Moment bounds for a ligand-bridged pair of ions of spin 1/2 and 1

The cluster has four orbitals and five electrons, with model parameters in eV:
- ion A: orbital d₁ at ε = −3; U = 6
- ligand L: orbital p at ε = −3; U = 3
- ion B: orbitals d₁ and d₂ at ε = −7; U = 6, J = 1
Each atom has Σ εᵢnᵢ + U Σ nᵢ↑nᵢ↓, plus Kanamori's (U − 5J/2)nᵢnⱼ − 2J Sᵢ·Sⱼ + J(c†ᵢ↑c†ᵢ↓cⱼ↓cⱼ↑ + h.c.) for each pair of its orbitals. The hopping −t Σσ (c†ᵢσ cⱼσ + h.c.) has t = 1 for A(d₁)–L(p) and B(d₁)–L(p).

E(S) is this finite model's lowest energy with total spin S, measured from −17 eV, the rounded minimum without hopping. Do high-degree operators on single atoms or bilinears between atoms give the better lower bound?

Bounds are rounded outwards (lower ones down, upper ones up). Gaps and percentages come from the printed numbers, and those marked ≤ are rounded up.

Writing n(s) for n electrons with spin s, the interacting atoms have these lowest energies at and near their fillings:
- A: 0(0) at 0; 1(1/2) at −3; 2(0) at 0
- L: 0(0) at 0; 1(1/2) at −3; 2(0) at −3
- B: 1(1/2) at −7; 2(0) at −9; 2(1) at −11; 3(1/2) at −8

Without hopping, a lowest state has 1(1/2) on A, 2(0) on L and 2(1) on B, at −3 − 3 − 11. With it, numerical eigenvectors give E(1/2) ≤ −0.64571 and E(3/2) ≤ −0.56155. For certified lower bounds we minimize ⟨H⟩ over symmetric moments that make ⟨X†Y⟩ positive semidefinite for X and Y in one list for the whole cluster, in a state annihilated by Σnᵢ − 5, by the total Sᶻ − S and S⁺, and by operators that lead to an impossible sector. The list always has 1, c, c† and the bilinears within each atom.

One route adds the bilinears between atoms, which gives the D, Q and G conditions. The other makes each interacting atom's density matrix positive, and adds the spin-½ parts of its cubic operators c†cc and quintic ones c†c†ccc, with adjoints, in which just one orbital, a hopping one, appears an odd number of times. For example, with B's orbitals numbered in order, the commutator of c₁↑ with that atom's energy is −7c₁↑ + 6n₁↓c₁↑ + 3n₂↑c₁↑ + 4n₂↓c₁↑ − S⁻₂c₁↓ + c†₁↓c₂↓c₂↑. Spin dressing adds Sᶻc↑ + S⁻c↓, with an ion's spin and another atom's hopping electron.

constraints | moments for each S | seconds | E(1/2) ≥ | E(3/2) ≥ | gap/|E(1/2)|
atomic density matrices | 59, 59 | 0.1 | −1.079 | −0.56156 | 67%
those + cubic | 101, 101 | 0.2 | −0.6800 | −0.56156 | 5.3%
those + cubic + quintic | 133, 133 | 0.2 | −0.6790 | −0.56156 | 5.2%
DQG | 114, 114 | 0.1 | −0.64572 | −0.56156 | ≤0.01%
DQG + atomic density matrices | 119, 119 | 0.2 | −0.64572 | −0.56156 | ≤0.01%
both routes | 169, 169 | 0.2 | −0.64572 | −0.56156 | ≤0.01%
both + spin dressing | 229, 229 | 0.3 | −0.64572 | −0.56156 | ≤0.01%

For the doublet, which hopping takes down to −0.646 eV, DQG ends within 0.01 meV, while the atomic route leaves 33.29 meV. The trial states put the quartet 84.16 meV above the doublet, and the table proves at least 84.15 meV. These are some uncertified optimal moments for S = 1/2, each rounded on its own, where a hop is Σσ (c†c + h.c.).

mean of | first row | with cubic | DQG | last row | trial state, symmetrized
electrons in A(d₁) | 1.010 | 1.094 | 1.090 | 1.090 | 1.090
electrons in L(p) | 1.708 | 1.792 | 1.816 | 1.816 | 1.816
electrons in B(d₁) | 1.044 | 1.113 | 1.094 | 1.094 | 1.094
electrons in B(d₂) | 1.238 | 1.000 | 1.000 | 1.000 | 1.000
spin squared on A | 0.743 | 0.673 | 0.678 | 0.678 | 0.678
spin squared on B | 1.640 | 1.848 | 1.875 | 1.875 | 1.875
hop A(d₁)–L(p) | 0.993 | 0.685 | 0.628 | 0.628 | 0.628
hop L(p)–B(d₁) | 0.968 | 0.661 | 0.624 | 0.624 | 0.624
spin product of A and B | −0.716 | −0.829 | −0.851 | −0.851 | −0.851

Scaling every hopping changes the comparison as follows, leaving out S = 3/2 (within 1 meV throughout).

S | factor | E(S) ≤ | with cubic | gap | DQG | gap
1/2 | 0.25 | −0.041579 | −0.04181 | 0.56% | −0.041580 | ≤0.01%
1/2 | 0.5 | −0.16528 | −0.1686 | 2.0% | −0.16529 | ≤0.01%
1/2 | 2 | −2.37236 | −2.4700 | 4.1% | −2.37237 | ≤0.01%
1/2 | 4 | −7.28106 | −7.384 | 1.4% | −7.28107 | ≤0.01%